A gap by homotopy, when a simple bound is too crude: three C–H σ bonds of isopentane with its C5–H15, C5–H16 and C5–H17 bonds stretched to 1.25 Å

Isopentane (C₅H₁₂, SMILES CCC(C)C, with its heavy atoms numbered from the left), with its C5–H15, C5–H16 and C5–H17 bonds stretched from 1.09 to 1.25 Å. We keep 6 electrons in 6 delocalized RHF/6-31G* orbitals, named by their main parts, and freeze the other 36. Filled in the mean field: 1 = σ(C5–H17) + σ(C5–H15) + σ(C5–H16), 2 = σ(C5–H17) − σ(C5–H16), 3 = σ(C5–H17) − σ(C5–H15) + σ(C5–H16). Empty: 4 = σ*(C5–H15) + σ*(C5–H16) + σ*(C5–H17), 5 = σ*(C5–H15) + σ*(C5–H16) − σ*(C5–H17), 6 = σ*(C5–H15) − σ*(C5–H16).
H = Σ h_pq E_pq + ½ Σ (pq|rs) (E_pq E_rs − δ_qr E_ps), where E_pq = a†_p↑ a_q↑ + a†_p↓ a_q↓. It is defined by these rounded integrals, in millihartree, with h_pq = h_qp and (pq|rs) = (qp|rs) = (rs|pq). Any others are small, and are set to zero.
h11 = −2931, h22 = −2560, h33 = −2557, h44 = −2055, h55 = −2047, h66 = −2046, h13 = −1, h14 = −394, h15 = 3, h16 = 13, h24 = −3, h25 = 265, h26 = −147, h34 = 8, h35 = 146, h36 = 263, h56 = 1
(11|11) = 525, (11|22) = 462, (11|33) = 462, (11|44) = 489, (11|55) = 472, (11|66) = 472, (22|22) = 482, (22|33) = 400, (22|44) = 434, (22|55) = 470, (22|66) = 439, (33|33) = 480, (33|44) = 440, (33|55) = 435, (33|66) = 466, (44|44) = 482, (44|55) = 455, (44|66) = 457, (55|55) = 526, (55|66) = 453, (66|66) = 523
(12|12) = 107, (13|13) = 107, (14|14) = 102, (15|15) = 44, (16|16) = 44, (23|23) = 41, (24|24) = 50, (25|25) = 95, (26|26) = 52, (34|34) = 54, (35|35) = 50, (36|36) = 93, (45|45) = 88, (46|46) = 90, (56|56) = 36
(11|14) = 106, (11|15) = −1, (11|16) = −4, (11|24) = 1, (11|25) = −54, (11|26) = 30, (11|34) = −2, (11|35) = −30, (11|36) = −54, (11|46) = −1, (22|12) = −10, (22|13) = 50, (22|14) = 58, (22|15) = 6, (22|16) = 17, (22|24) = 6, (22|25) = −29, (22|26) = 16, (22|34) = −32, (22|35) = −31, (22|36) = −56, (22|45) = −15, (22|46) = −44, (22|56) = −26, (33|12) = 10, (33|13) = −49, (33|14) = 56, (33|15) = −7, (33|16) = −21, (33|24) = −5, (33|25) = −57, (33|26) = 32, (33|34) = 29, (33|35) = −16, (33|36) = −29, (33|45) = 15, (33|46) = 44, (33|56) = 26, (44|12) = 1, (44|13) = −6, (44|14) = 86, (44|15) = −1, (44|16) = −4, (44|25) = −38, (44|26) = 21, (44|34) = 2, (44|35) = −18, (44|36) = −33, (44|45) = 1, (44|46) = 5, (44|56) = 2, (55|12) = 24, (55|13) = 22, (55|14) = 74, (55|15) = 25, (55|16) = 4, (55|23) = 28, (55|24) = −23, (55|25) = −52, (55|26) = 42, (55|34) = −25, (55|35) = −29, (55|36) = −72, (55|45) = −34, (55|46) = −9, (55|56) = 1, (66|12) = −25, (66|13) = −15, (66|14) = 73, (66|15) = −26, (66|16) = −8, (66|23) = −28, (66|24) = 25, (66|25) = −71, (66|26) = 26, (66|34) = 18, (66|35) = −43, (66|36) = −55, (66|45) = 32, (66|46) = 4, (66|56) = −4
(12|23) = 50, (12|24) = −29, (12|25) = 13, (12|26) = 39, (12|35) = 38, (12|36) = −12, (12|45) = −77, (12|46) = 42, (12|56) = 23, (13|23) = 10, (13|25) = 38, (13|26) = −12, (13|34) = −32, (13|35) = −12, (13|36) = −37, (13|45) = −43, (13|46) = −78, (13|56) = −20, (14|16) = −2, (14|24) = 1, (14|25) = −64, (14|26) = 35, (14|34) = −4, (14|35) = −36, (14|36) = −64, (14|46) = −1, (14|56) = −1, (15|23) = 19, (15|24) = −35, (15|25) = 10, (15|26) = 9, (15|34) = −20, (15|35) = 9, (15|36) = −8, (15|45) = −10, (15|46) = −1, (15|56) = 7, (16|23) = −6, (16|24) = 20, (16|25) = 10, (16|26) = −11, (16|34) = −36, (16|35) = −7, (16|36) = −5, (16|45) = −1, (16|46) = −11, (16|56) = −25, (23|24) = −29, (23|25) = 8, (23|26) = 15, (23|34) = −6, (23|35) = 14, (23|36) = −8, (23|45) = −43, (23|46) = 13, (23|56) = 18, (24|25) = −9, (24|26) = −26, (24|35) = −25, (24|36) = 7, (24|45) = 30, (24|46) = −16, (24|56) = −23, (25|26) = −35, (25|34) = −24, (25|35) = 36, (25|36) = 36, (25|45) = −31, (25|46) = −29, (25|56) = −4, (26|34) = 7, (26|35) = 9, (26|36) = −36, (26|45) = −29, (26|46) = 31, (26|56) = 11, (34|35) = 9, (34|36) = 27, (34|45) = 19, (34|46) = 34, (34|56) = 23, (35|36) = 35, (35|45) = −28, (35|46) = 29, (35|56) = 10, (36|45) = 29, (36|46) = 26, (36|56) = 3, (45|46) = 2, (45|56) = −10, (46|56) = 32

The aim is a proved window on the lowest singlet level, starting from an operator below H whose levels can be written down. The exact low levels and their states were computed first, by diagonalization. No proof relies on them, but they were used to pose the problem, and help to choose where to start, which bounds to try or keep and when to stop. A ket such as |2u2d00⟩ is the normalized, spin-adapted configuration with those occupations n1, n2, …, where u and d are single electrons that raise and lower the running spin by ½ (Condon–Shortley phases, creators in orbital order). Numbers are shown rounded, so 0.00 need not be exactly zero, and bounds are rounded outwards. Any number whose inputs aren't all shown comes from unrounded values, and a list of the lowest or largest may stop within a tie.

Setting up
E₁ ≤ E₂ ≤ … are the levels of H on the 175 singlet configurations of 6 electrons.
Measure energies from ⟨222000|H|222000⟩ = 2h11 + 2h22 + 2h33 + (11|11) + (22|22) + (33|33) + 4(11|22) + 4(11|33) + 4(22|33) − 2(12|12) − 2(13|13) − 2(23|23) = −2·2931 − 2·2560 − 2·2557 + 525 + 482 + 480 + 4·462 + 4·462 + 4·400 − 2·107 − 2·107 − 2·41 = −9823. The mean field of |222000⟩, F_pq = h_pq + Σ_r n_r [(pq|rr) − ½(pr|rq)], has F11 = −772, F22 = −502, F33 = −501, F44 = 465, F55 = 518 and F66 = 519, with the rest at most 2 in size.
The lowest diagonal energies:
  |222000⟩ at 0
  ⟨2u2d00|H|2u2d00⟩ = F44 − F22 − (22|44) + 2(24|24) = 465 + 502 − 434 + 2·50 = 633
  ⟨22ud00|H|22ud00⟩ = F44 − F33 − (33|44) + 2(34|34) = 465 + 501 − 440 + 2·54 = 634
  ⟨22u0d0|H|22u0d0⟩ = F55 − F33 − (33|55) + 2(35|35) = 518 + 501 − 435 + 2·50 = 684
  |2u200d⟩ at 686, |22u00d⟩ at 740

A trial state for E₁
Let ψ be the normalized lowest state in a trial space of selected configurations, with the mean μ (an upper bound), the residual r = (H − μ)ψ and the variance σ² = |r|². Select |222000⟩. Then μ = 0.0 and σ² = 96200. Adding a configuration f, with residual r and Δ = H_ff − μ, should lower μ by the second-order gain √(Δ²/4 + r²) − Δ/2 ≈ r²/Δ. Each addition cancels its share of σ², but brings new residuals.
Candidates to add:
  |220200⟩: r = 54, Δ = 1242, gain 2.3, share 3%
  |220002⟩: r = 93, Δ = 1365, gain 6.3, share 9%
  |202200⟩: r = 50, Δ = 1262, gain 2.0, share 3%
  |202020⟩: r = 95, Δ = 1358, gain 6.6, share 9%
  |u2du0d⟩: r = 100, Δ = 1652.5, gain 6.0, share 10%
  |ud2ud0⟩: r = 99, Δ = 1649.5, gain 5.9, share 10%
  |022200⟩: r = 102, Δ = 1729, gain 6.0, share 11%
Add all but |220200⟩ and |202200⟩, the best five of these for μ. Then μ = −33.3 and σ² = 44800. If the first level is E and the second is at least β > μ, then ⟨(H − E)(H − β)⟩ ≥ 0 gives Temple's bound E ≥ μ − σ²/(β − μ), whose last term is the loss.

Dropping every square
For any occupations ν, put ρ_pp = n_p − ν_p and, for p < q, ρ_pq = E_pq + E_qp. With a and b running over these pairs, H = c + Σ u_a ρ_a + W, where W = ½ Σ (a|b) ρ_a ρ_b and u_pq = h_pq + Σ_r [ν_r (pq|rr) − ½(pr|rq)]. Any part of W with a positive definite matrix is a sum of squares and can be dropped, as in Onsager's argument.
Take ν from |222000⟩, so that u_pq = F_pq + ½ Σ_r (ν_r − 1)(pr|rq):
  u11 = −772 + ½(525 + 107 + 107 − 102 − 44 − 44) = −497.5
  u22 = −502 + ½(107 + 482 + 41 − 50 − 95 − 52) = −285.5
  u33 = −501 + ½(107 + 41 + 480 − 54 − 50 − 93) = −285.5
  u44 = 465 + ½(102 + 50 + 54 − 482 − 88 − 90) = 238
  u55 = 518 + ½(44 + 95 + 50 − 88 − 526 − 36) = 287.5
  u66 = 519 + ½(44 + 52 + 93 − 90 − 36 − 523) = 289
  u13 = 0.5, u14 = −9, u15 = −1, u16 = −1, u24 = 1, u25 = −2, u26 = 2, u34 = −2, u35 = −0.5, u36 = −2.5, u45 = 0.5, u46 = −1, u56 = 1.5
There W has the mean ½ Σ (pq|pq)⟨ρ_pq²⟩ = 102 + 44 + 44 + 50 + 95 + 52 + 54 + 50 + 93 = 584, so c = −584. The rounded matrix (a|b) is positive definite, by an exact check, once 1 is added to each (pq|pq) with p < q. As ρ_pq² ≤ 4, this shows that W ≥ −½·1·4·15 = −30. That leaves the one-electron operator 1523 + Σ u_pq E_pq. Rotating the orbitals to diagonalize u turns its diagonal into −497.6, −285.5, −285.5, 238.1, 286.6 and 289.9. The lowest fillings in this sector:
  222000, one singlet: 1523 − 2·497.6 − 2·285.53 − 2·285.5 = −614.3
  221100, one singlet: −614.3 + 285.5 + 238.1 = −90.7
  212100, one singlet: −614.3 + 285.5 + 238.1 = −90.7
  221010, one singlet: −614.3 + 285.5 + 286.6 = −42.2
  212010, one singlet: −614.3 + 285.5 + 286.6 = −42.2
  221001, one singlet: −614.3 + 285.51 + 289.95 = −38.8
  212001, one singlet: −614.3 + 285.53 + 289.95 = −38.8
  122100, one singlet: −614.3 + 497.6 + 238.1 = 121.4
  122010, one singlet: −614.3 + 497.6 + 286.6 = 169.9
So E₁ ≥ −615, E₂ ≥ −91, E₇ ≥ −39 and E₈ ≥ 121. With β = −91, which isn't above μ, there's no bound yet.

Putting the squares back gradually
Call that one-electron operator B. As V = H − B ≥ 0, every level of H(s) = B + sV rises with s. So start from a level of B that is high enough, and raise s, so that the level below rises towards it. A lower bound on that level there holds for all larger s, which leaves one level fewer to follow (Goerisch's and Plum's homotopy).
The eigenvalues θ₁ ≤ θ₂ ≤ … of H in a trial space of selected configurations (Ritz values) bound the levels from above. Their unit vectors φ_k, with the largest coefficient positive, have residuals r_k = (H − θ_k)φ_k outside that space. Lehmann's bound is Temple's for m states at once. If level m + 1 is at least β > θ_m, then levels 1 to m are at least the eigenvalues, in order, of the matrix L_kl = θ_k δ_kl − r_k·r_l/√((β − θ_k)(β − θ_l)). For every s, select the 120 configurations with at most three electrons moved from |222000⟩. Each bound is L's top eigenvalue. At each stage, scan all the remaining s up to 1, in steps of 0.02, and take the one with the highest bound plus 15s, which favours long steps. The rows show that s, up to two others near it and the one nearest the estimate. The homotopy was run from each of B's levels 3 to 8, in each of three trial spaces. The run below was picked, among those of at most four stages that raise s at least twice, for a wide gap at a low cost.
At s = 0, θ₇ = −39 belongs to 0.63|22u00d⟩ − 0.57|2u200d⟩ + …, in which ⟨V⟩ = 754. So it should reach β = 121 near s = 160/754 = 0.21. From the scan:
  s = 0.06: θ₇ = 12.3, L77 = 12.3 − 0.214/109 = 12.3, level 7 ≥ 12
  s = 0.12: θ₇ = 63.6, L77 = 63.6 − 2.35/57.4 = 63.6, level 7 ≥ 63
  s = 0.18: θ₇ = 114.1, L77 = 114.1 − 10.65/6.90 = 112.6, level 7 ≥ 112
  s = 0.22: θ₇ = 147.2, too far
Take s = 0.18, so E₇ ≥ 112.
At s = 0.18, θ₆ = 89 belongs to 0.58|2u20d0⟩ + 0.56|2u200d⟩ + …, in which ⟨V⟩ = 704. So it should reach β = 112 near s = 0.18 + 23/704 = 0.21. From the scan:
  s = 0.18: θ₆ = 88.6, L66 = 88.6 − 3.54/23.4 = 88.4, level 6 ≥ 88
  s = 0.2: θ₆ = 102.6, L66 = 102.64 − 5.23/9.36 = 102.1, level 6 ≥ 102
  s = 0.22: θ₆ = 116.7, too far
Take s = 0.2, so E₆ ≥ 102. There θ₅ = 102.4 leaves no room for another step, but the same matrix gives E₅ ≥ 101.
At s = 0.2, θ₄ = 91 belongs to 0.70|22u0d0⟩ − 0.52|2u200d⟩ + …, in which ⟨V⟩ = 643. So it should reach β = 101 near s = 0.2 + 10/643 = 0.22. From the scan:
  s = 0.2: θ₄ = 91.0, L44 = 91.04 − 9.15/9.96 = 90.1, level 4 ≥ 90
  s = 0.22: θ₄ = 103.9, too far
  s = 0.24: θ₄ = 116.6, too far
Take s = 0.2, so E₄ ≥ 90.
At s = 0.2, θ₃ = 52 belongs to 1.00|22ud00⟩ + 0.06|2u2d00⟩ + …, in which ⟨V⟩ = 699. So it should reach β = 90 near s = 0.2 + 38/699 = 0.25. From the scan:
  s = 0.2: θ₃ = 51.9, L33 = 51.9 − 4.58/38.1 = 51.8, level 3 ≥ 51
  s = 0.24: θ₃ = 79.7, L33 = 79.7 − 9.67/10.3 = 78.8, level 3 ≥ 78
  s = 0.26: θ₃ = 93.6, too far
  s = 0.28: θ₃ = 107.4, too far
Take s = 0.24, so E₃ ≥ 78. There θ₂ = 79.4 leaves no room for another step, but the same matrix gives E₂ ≥ 78.

Closing the window on E₁
With β = 78, E₁ ≥ −33.3 − 44800/111.3 = −436. From here, aim for a window of at most 10 on E₁.

Improving the trial state for E₁
The largest |r| are 59 on |u2dud0⟩, 59 on |ud2u0d⟩ and 55 on |2ud020⟩. Totals above each cut:
  above 50: seven configurations, gain 14, share 47%
  above 30: 17 configurations, gain 26, share 86%
  above 10: 33 configurations, gain 29, share 98%
  above 5: 47 configurations, gain 30, share 99%
This step's goal is to bring the window on E₁ below 9.2. Of the cuts on |r| that were tried (50, 30, 20 and 10), take the highest that meets the goal. Add all above 10, and then any whose new residuals are above it, which takes the trial space from six to 52 configurations. Then μ = −64.6 and σ² = 1110. So E₁ ≥ −64.57 − 1110/143 = −72.4.

Result
So E₁ lies in [−72.4, −64.5], a window of 7.9. Diagonalization gives E₁ = −65.04 and E₂ = 555 (computed).